The ground-state spin of Fe₈Mn₄ as a ring of 4 linked triangles

Sites 1, 4, 7, 10 are Mn³⁺ (s = 2); sites 2, 3, 5, 6, 8, 9, 11, 12 are Fe³⁺ (s = 5/2). H = Σ J Sᵢ·Sⱼ over 16 bonds (model values, cm⁻¹):
J = 50 on 2–3, 5–6, 8–9, 11–12
J = 30 on 1–2, 1–3, 4–5, 4–6, 7–8, 7–9, 10–11, 10–12
J = 10 on 1–12, 3–4, 6–7, 9–10
Without diagonalizing, which total spin from 0 to 28 has the least energy E(S)? M is the total Sᶻ.

Bounds are rounded outwards (lower ones down, upper ones up). Differences and the percentage come from the printed bounds.

Lieb–Mattis fails on the loop 1–2–3–1, with its 3 antiferromagnetic bonds. A best collinear state turns 3, 6, 9, 12 down and frustrates 1–2, 4–5, 7–8, 10–11, for an energy −2650 + 2×600 = −1450 and |M| = 8. Others tie with it at |M| = 0 and 4. A matrix-product state certifies E(2) ≤ −2028.7. Any sector with a lower bound above that is out.

Split H − 60M into solvable pieces, whose minima add up to a lower bound. S(A) sums the spins on the sites A, and a ⊗ b → c gives the sizes of two spins and of their sum. M′ is a piece's own M:
  10 S₂·S₃ is least at 5/2 ⊗ 5/2 → 0: 10×(−8.75) = −87.5; likewise S₅·S₆, S₈·S₉ and S₁₁·S₁₂
  10 S₃·S(2,4) is least at 5/2 ⊗ 9/2 → 2: 10×(−13.75) = −137.5; likewise S₆·S(5,7), S₉·S(8,10) and S₁₂·S(1,11)
  15 S(1,2,3)² − 60M′ is least at spin 1: 15×2 − 60×1 = −30; likewise S(4,5,6)², S(7,8,9)² and S(10,11,12)²
Bonds in several pieces get their full J: 30 + 2×10 = 50 on 2–3 (and bonds equivalent by symmetry). The pieces' fields total 60 on every site. Subtract the squares' s(s+1) terms, 1410. The sum is −4×87.5 − 4×137.5 − 4×30 − 1410 = −2430, so at M = S, E(S) ≥ −2430 + 60S. That reaches −2028.7 at S ≈ 6.69, and excludes S ≥ 7.

A moment bound minimizes ⟨H⟩ requiring only ⟨O†O⟩ ≥ 0 for spin polynomials O of a given degree (at degree 3, scalars and vectors on connected sites), and that S² acts as S(S+1) in the moments used. Optimality adds two facts about a sector's lowest state: ⟨[H, Sᵢ·Sⱼ×Sₖ]⟩ = 0, and ⟨[O, [H, O]]⟩ ≥ 0 for O = Σ c Sᵢ·Sⱼ. Certified bounds on E(S) (costs are for S = 2), with a dash where one wasn't run:
S | multiplets | degree 1 (18 moments, <0.1 s) ≥ | degree 2 (585, 0.8 s) ≥ | + optimality (585, 1 s) ≥ | + degree 3 (1542, 3 s) ≥ | trial ≤
0 | 1,106,320 | −2250.6 | −2060.6 | −2055.1 | −2038.8 | −2028.0
1 | 3,223,826 | −2255.2 | −2064.0 | −2058.7 | −2042.3 | −2026.4
2 | 5,068,986 | −2255.9 | −2064.2 | −2059.1 | −2043.3 | −2028.7
3 | 6,501,341 | −2255.2 | −2058.2 | −2053.1 | −2038.2 | −2024.2
4 | 7,434,211 | −2246.6 | −2042.4 | −2037.9 | −2023.7 | –
5 | 7,842,306 | −2228.1 | −2015.6 | – | – | –
6 | 7,759,194 | −2200.0 | −1977.5 | – | – | –
The spins not listed are already excluded.

Degree 1 removes none; degree 2 removes S = 5 and 6; optimality removes none; degree 3 removes S = 4. E(2) is enclosed to 14.6 cm⁻¹ (0.72% of 2028.7). The bounds don't decide among S = 0 to 3. The trial energy for S = 0 is 0.7 cm⁻¹ above that for 2, and E(0) is enclosed to 10.8.

Uncertified mean ⟨Sᶻᵢ⟩ at M = S = 2 in the last relaxation (trial state in brackets): 0.96 (0.97) on {1,4,7,10}, 0.38 (0.43) on {2,5,8,11}, −0.84 (−0.90) on {3,6,9,12}.